A lower bound from overlapping impurity models for a C₉H₇ anion with one square and one pentagon in the Hubbard model

The neutral parent is C₉H₇, with the SMILES [CH2]C1=CC(=C)C2=CC=C12. Its nine carbons, numbered in that order, have one π orbital each, and the 10 bonds are 1–2–3–4–5, 6–7–8–9, 2–9, 4–6 and 6–9. The Hamiltonian is H = −t Σ hᵢⱼ + U Σ nᵢ↑nᵢ↓, where hᵢⱼ = Σσ (c†ᵢσ cⱼσ + h.c.) hops along a bond. Here t = 1 and U = 1.5, so energies are in units of t.

We bound E₀, the lowest energy of this finite lattice model with 10 π electrons, by writing H as small impurity models plus free electrons.

Bounds are rounded outwards (lower ones down, upper ones up). Gaps and their percentages come from the printed numbers.

The Hückel levels are −2.473, −1.463, −1.303, 0 (three times), 1, 1.935 and 2.303, so 10 free electrons leave an open shell, with four in the three orbitals at 0. The best determinant found, which breaks spin symmetry with |n↑ − n↓| up to 0.61, gives −6.648 and a Lanczos vector of spin 0 over 15,876 determinants gives E₀ ≤ −6.907. The difference, 0.259, serves as the correlation energy.

Let P be the spin-summed density matrix of free electrons at a temperature τ. For τ = 0.1, the best of seven tried for single atoms, the chemical potential is 0.07 and the occupations, each rounded from its full value, are over 1.99 (×3), 1.33 (×3) and under 0.01 (×3). In P, atom i is tied to just one other orbital, its bath fᵢ ∝ Σ Pᵢⱼcⱼ over j ≠ i. Since 1.5n↑n↓ = 0.75(n − 1)² + 0.75(n − 1), we take from H, for each atom, the two-orbital piece 0.75(nᵢ − 1)² − vΣσ(c†ᵢσfᵢσ + h.c.) + a(nᵢ − 1) + b(Σσ f†ᵢσfᵢσ − 1), with fᵢ normalized. What remains has no interaction, and the lowest energies of all the parts add up to a lower bound, although the fᵢ overlap. A piece's lowest energy is taken over all electron numbers. Below, fᵢ is row i of 100P, rounded and without its smallest entries, for the first of the equivalent atoms; v, a and b are tuned; and the slack is the piece's mean in the symmetry-averaged trial state less its bound.

atoms | fᵢ ∝ | v | a | b | energy ≥ | slack
1, 5 | 66c₂ − 14c₄ − 14c₈ + 12c₇ + 10c₅ − 8c₃ − 6c₉ − 4c₆ | 0.2 | −0.11 | 0.14 | −0.1845 | 0.093
2, 4 | 66c₁ + 53c₃ + 47c₉ − 19c₇ − 14c₅ − 8c₆ + 5c₈ − 3c₄ | 0.75 | −0.67 | −0.36 | −1.1902 | 0.037
3 | 53c₂ + 53c₄ − 11c₆ − 11c₉ − 8c₁ − 8c₅ − 3c₇ − 3c₈ | 0.25 | −0.11 | 0.22 | −0.2751 | 0.144
6, 9 | 47c₄ + 46c₇ + 41c₉ − 12c₈ − 11c₃ − 8c₂ − 6c₅ − 4c₁ | 0.27 | −0.1 | 0.25 | −0.3127 | 0.105
7, 8 | 60c₈ + 46c₆ − 19c₂ − 14c₅ + 12c₁ − 12c₉ + 5c₄ − 3c₃ | 0.24 | −0.06 | 0.2 | −0.2542 | 0.087

The 9 pieces add up to at least −4.1583. H's one-body matrix less theirs has eigenvalues e = −1.779, −0.362, 0.186, 0.196, 0.200, 0.203, 0.207, 1.158 and 1.302, and the remainder is Σ e(n − 1) over those orbitals, plus (U/2)(10 − 9) = 0.75. With 10 electrons Σ e(n − 1) is at least −4.430, so E₀ ≥ 0.75 − 4.43 − 4.1583 = −7.8383. The 9 pieces' slacks add up to 0.788, which is 85% of the 0.9313 between this and the upper bound.

With P unrounded, τ sets how far the baths reach. A piece can also be a bond with its baths (orthogonalized to it and each other), any one-body terms and tuned shares of U. Each bound is found and verified in about 0.1 s for atoms and 0.5 s for bonds, and gaps are shares of the correlation energy.

τ | neighbours' share of Σ Pᵢⱼ², i ≠ j | E₀ ≥ from 9 atoms | gap | E₀ ≥ from 10 bonds | gap
0.1 | 91% | −7.810 | 349% | −7.347 | 170%
0.2 | 91% | −7.816 | 351% | −7.347 | 170%
0.3 | 93% | −7.847 | 363% | −7.344 | 169%
0.5 | 96% | −7.957 | 405% | −7.335 | 165%
0.7 | 97% | −8.001 | 422% | −7.343 | 168%
1 | 99% | −8.035 | 436% | −7.364 | 176%
2 | 99.7% | −8.076 | 451% | −7.390 | 186%

At τ = 0.5, the 15 connected triples with their baths (up to six orbitals, 24 s) give E₀ ≥ −7.114, a gap of 80%. Without baths, the bounds and gaps are −8.977 (799%) for atoms, −8.514 (620%) for bonds, −8.078 (452%) for triples and −7.495 (227%) for connected sets of four. At best, −7.114 ≤ E₀ ≤ −6.907. At other U, the best of those temperatures give:

U | best determinant | E₀ ≤ | τ | E₀ ≥ from atoms | gap | τ | E₀ ≥ from bonds | gap
0.5 | −9.1737 | −9.2052 | 0.1 | −9.5511 | 1098% | 0.1 | −9.3495 | 458%
1 | −7.892 | −8.013 | 0.1 | −8.659 | 534% | 0.1 | −8.313 | 248%
2 | −5.471 | −5.874 | 0.1 | −7.020 | 284% | 0.7 | −6.409 | 133%
4 | −1.356 | −2.302 | 1 | −4.201 | 201% | 1 | −3.097 | 84%
8 | 4.486 | 3.290 | 2 | 0.863 | 203% | 2 | 2.197 | 91%